Free energy of a spin-1/2 Heisenberg cluster of seven sites

Quantum spins a, b, c, d, e, f, g of size 1/2 have H = ΣJ S·S′ = a·b + a·e + b·c + c·d + e·f + f·g + 2 (a·c + a·f + b·e + c·f). With ħ and Boltzmann's constant 1, bound F = −T ln Z at T = 1.

Bounds are rounded outwards (lower ones down, upper ones up), and the gaps between them come from the printed numbers.

There are 2⁷ = 128 states. With X = S(S + 1) = 3/4, the means mₙ of Hⁿ over them are m₁ = 0, m₂ = ΣJ²XX′/3 = (6×(3/4)² + 4×4×(3/4)²)/3 = 33/8 and, with four triangles, abc, abe, acf and aef, m₃ = (2/3)ΣΠ(JX) − ΣJ³XX′/6 = (2/3)(3×27/32 + 27/8) − (171/8)/6 = 3/8. Exact integer traces give the next ones as 597/16, −195/64, 105759/256, −43491/256.

Adding angular momenta, a·(b + e) ≥ −1, 2 (a·c + a·f + c·f) ≥ −3/2, c·(b + d) ≥ −1, 2 b·e ≥ −3/2 and f·(e + g) ≥ −1, so H ≥ −6. Parallel spins give the ceiling 7/2.

Z/128 is the mean over the spectrum of φ(x) = exp(−x), whose derivatives alternate in sign. A Gauss, Radau or Lobatto rule replaces the spectrum by a few weighted nodes with the same first K moments. It fixes none, one or both of those two ends as nodes, and the others are the roots of an orthogonal polynomial. By Hermite's remainder it overestimates Z if it has a node at −6, and otherwise underestimates it.
K = 2: Radau gives (11/107) φ(−6) + (96/107) φ(11/16) ≈ 41.47 + 0.45, so F ≥ −8.588.
   Radau gives (98/131) φ(−33/28) + (33/131) φ(7/2) ≈ 2.431 + 0.008, so F ≤ −5.743.
K = 3: Lobatto gives (229/6118) φ(−6) + 0.7607 φ(−19/30) + (951/4712) φ(7/2) ≈ 15.10 + 1.43 + 0.01, so F ≥ −7.658.
   Gauss, from the roots of 88x² − 8x − 363, gives 0.5112 φ((2 − √7990)/44) + 0.4888 φ((2 + √7990)/44) ≈ 3.725 + 0.061, so F ≤ −6.183.
K = 4: Radau, from the roots of 2x² − 2x − 7, gives (5/308) φ(−6) + 0.59374 φ((1 − √15)/2) + 0.39003 φ((1 + √15)/2) ≈ 6.549 + 2.497 + 0.034, so F ≥ −7.059.
   Radau, from the roots of 916x² + 1934x − 1401, gives 0.30449 φ(−2.6817) + 0.5522 φ(0.5703) + 0.1433 φ(7/2) ≈ 4.449 + 0.312 + 0.004, so F ≤ −6.413.
K = 5: Lobatto, from the roots of 26628x² + 33102x − 55369, gives 0.0065909 φ(−6) + 0.39218 φ(−2.192) + 0.47237 φ(0.9487) + 0.12886 φ(7/2) ≈ 2.659 + 3.511 + 0.183 + 0.004, so F ≥ −6.702.
   Gauss, from the roots of x³ + 0.39411x² − 9.0813x − 2.0007, gives 0.19943 φ(−3.1085) + 0.5483 φ(−0.2194) + 0.2523 φ(2.934) ≈ 4.465 + 0.683 + 0.013, so F ≤ −6.493.
K = 6: Radau, from the roots of x³ − 0.3808x² − 8.306x + 0.7116, gives 0.0027034 φ(−6) + 0.25912 φ(−2.7425) + 0.5133 φ(0.08541) + 0.22483 φ(3.038) ≈ 1.091 + 4.023 + 0.471 + 0.011, so F ≥ −6.575.
   Radau, from the roots of x³ + 2.396x² − 4.854x − 5.063, gives 0.1406 φ(−3.388) + 0.4768 φ(−0.8234) + 0.2790 φ(1.815) + 0.1036 φ(7/2) ≈ 4.163 + 1.086 + 0.045 + 0.003, so F ≤ −6.519.

Twenty traces took <0.01 s. Gaps are relative to −T ln 128 − F, which is 1.68 at the last row's midpoint, and K = 11 is skipped.
K | F ≥ | F ≤ | gap
6 | −6.575 | −6.519 | 3.3%
7 | −6.539 | −6.526 | 0.77%
8 | −6.5305 | −6.5279 | 0.15%
9 | −6.52892 | −6.52841 | 0.030%
10 | −6.528620 | −6.528524 | 0.0057%
12 | −6.5285412 | −6.5285391 | 0.00013%
13 | −6.52853960 | −6.52853940 | 1.2×10⁻⁵%
For the lower bound at K = 6, the bond-by-bond floor −21/2 gives −6.853, and the floor −4.19 from a certified diagonalization gives −6.540.

The susceptibility has χT = tr M²e^(−H/T)/Z, with M = ΣSᶻ. The same rules bound that trace, on the spectrum weighted by M², and it is divided by the opposite bound on Z. The mean of M² over all states is ΣX/3 = 7/4, that of M²H is (2/9)ΣJXX′ = 7/4, and higher powers of H give 285/32, 605/32, 5523/64, 52903/256. With K = 12:
T | F ≥ | F ≤ | χT ≥ | χT ≤
4 | −19.912 | −19.911 | 1.370 | 1.371
2 | −10.664 | −10.663 | 1.103 | 1.104
1 | −6.529 | −6.528 | 0.794 | 0.795
1/2 | −4.936 | −4.934 | 0.530 | 0.535
1/4 | −4.59 | −4.40 | 0.15 | 1.01